Ground state of 21 particles with the Yukawa repulsion exp(−3r)/r in a hard-walled disc

21 identical classical particles are confined to the disc ρ ≤ 1 in 2 dimensions. Each of the 210 pairs adds v = exp(−3r)/r, with r the straight-line distance. Enclose the lowest energy E₀ over all configurations.

Bounds, including the cost of any other n, are rounded outwards (lower ones down, upper ones up). Gaps come from the printed bounds.

The tangent in r² at r = 1.45 gives v ≥ 0.032712 − 0.011326r² (rounded outwards). All points lie in a ball of squared radius 1, so Σ_pairs r² ≤ 441, and E₀ ≥ 1.8. A regular 21-gon at ρ = 1 has the distances 0.298, 0.59, 0.868, 1.127, 1.36, 1.564, 1.732, 1.862, 1.95, 1.994. Unrounded, they give v = 1.37, 0.289, 0.0853, 0.0302, 0.0124, 0.00587, 0.00320, 0.00202, 0.00148, 0.00126, so E₀ ≤ 37.9.

The best of 600 numerical descents (5 mirror lines), with its particles grouped by ρ, and with distances and energies from the unrounded positions:
particles | ρ | azimuths φ (°) | nearest r | Σv within
1 | 0 | – | 0.505 | 0
5 | 0.505 | 36 108 180 252 324 | 0.505 | 1.712
15 | 1 | 0 24 48 72 96 120 144 168 192 216 240 264 288 312 336 | 0.412 | 12.559
Pairs between rows add 2.177 (1 with 2), 0.747 (1 with 3), 7.816 (2 with 3). The total, verified and rounded up, gives E₀ ≤ 25.011.

Let K(x, x′) = Σ_m K_m(ρ, ρ′) cos m(φ − φ′). If each K_m is a positive semidefinite form in a few functions of ρ, then Σ_ij K, with i = j included, is a sum of squares. Subtracting it and sharing the one-body terms among the pairs gives E₀ ≥ 210 min [v − 2K(x, x′) + W(x) + W(x′)] with W = −K(x, x)/20. With functions adapted to the trial configuration above, a semidefinite program picks K at sampled positions, and the minimum is then bounded rigorously on small cells that cover all positions. Its dual, the relaxed optimum, is a pair distribution that no configuration need have. The table gives its (uncertified) particle count and mean ρ in zones cut midway between the rows above. Gaps are relative to 21a|v′(a)| = 33.1, with a = 0.412 the median nearest distance.
functions for m = 0, 1, … | relaxed optimum | lower bound | gap | seconds
3 2 1 1 1 | 1.31 at 0.23, 1.21 at 0.5, 18.48 at 1 | 14.2 | 33% | 6.3
4 3 2 2 1 1 1 | 0.09 at 0.19, 3.72 at 0.4, 17.19 at 1 | 20.25 | 14% | 7.0
6 4 4 3 3 2 2 1 1 1 1 | 0.3 at 0.06, 5.16 at 0.46, 15.54 at 1 | 24.475 | 1.6% | 9.8
8 6 5 5 5 4 4 3 3 2 2 2 1 1 1 1 | 1 at ≈0, 5.29 at 0.51, 14.71 at 1 | 24.968 | 0.13% | 15
10 8 8 7 7 6 6 5 5 5 4 4 3 3 3 2 2 2 1 1 1 1 | 1 at ≈0, 5.27 at 0.51, 14.73 at 1 | 24.976 | 0.11% | 20

A harmonic costs nothing on a thin ring where its own sum vanishes. On the trial's largest row, the unrounded angles give Σ_ij cos m(φ − φ′) = 0, 0, 0, 0, 0.03, 0, 0, 0, 0, 0.11, 0, 0, 0, 0 for m = 1 to 14. Of the best kernel's gap of 0.035 (with shares from unrounded values), 32% is the trial's Σ_ij K, led by m = 0 (22%) and m = 5 (8%). Passing from sampled positions to whole cells loses 40%, and the rest is pairs above the minimum.

The number n of particles with ρ < 0.75 is 6 in the trial and 6.27 in the best kernel's relaxed optimum. Once n is fixed, pairs with two, one or no particles there can have separate minima. For n = 6 a new kernel gives 15 × 0.053173 + 90 × 0.13503 + 105 × 0.114709 ≥ 24.994. One more kernel is made for n = 0 to 5 together and one for n = 7 to 21 together (65 s in all), and each n takes the best bound from any kernel, the earlier ones included:
n | E, at least
0 to 3 | 26.146
4 | 25.743
5 | 25.220
6 | 24.994
7 | 25.100
8 | 25.452
9 to 21 | 25.808
Every ground state thus has n = 6, and any other n costs at least 0.089 more. In all, 24.994 ≤ E₀ ≤ 25.011, a gap of 0.051% against the tangent's 70%.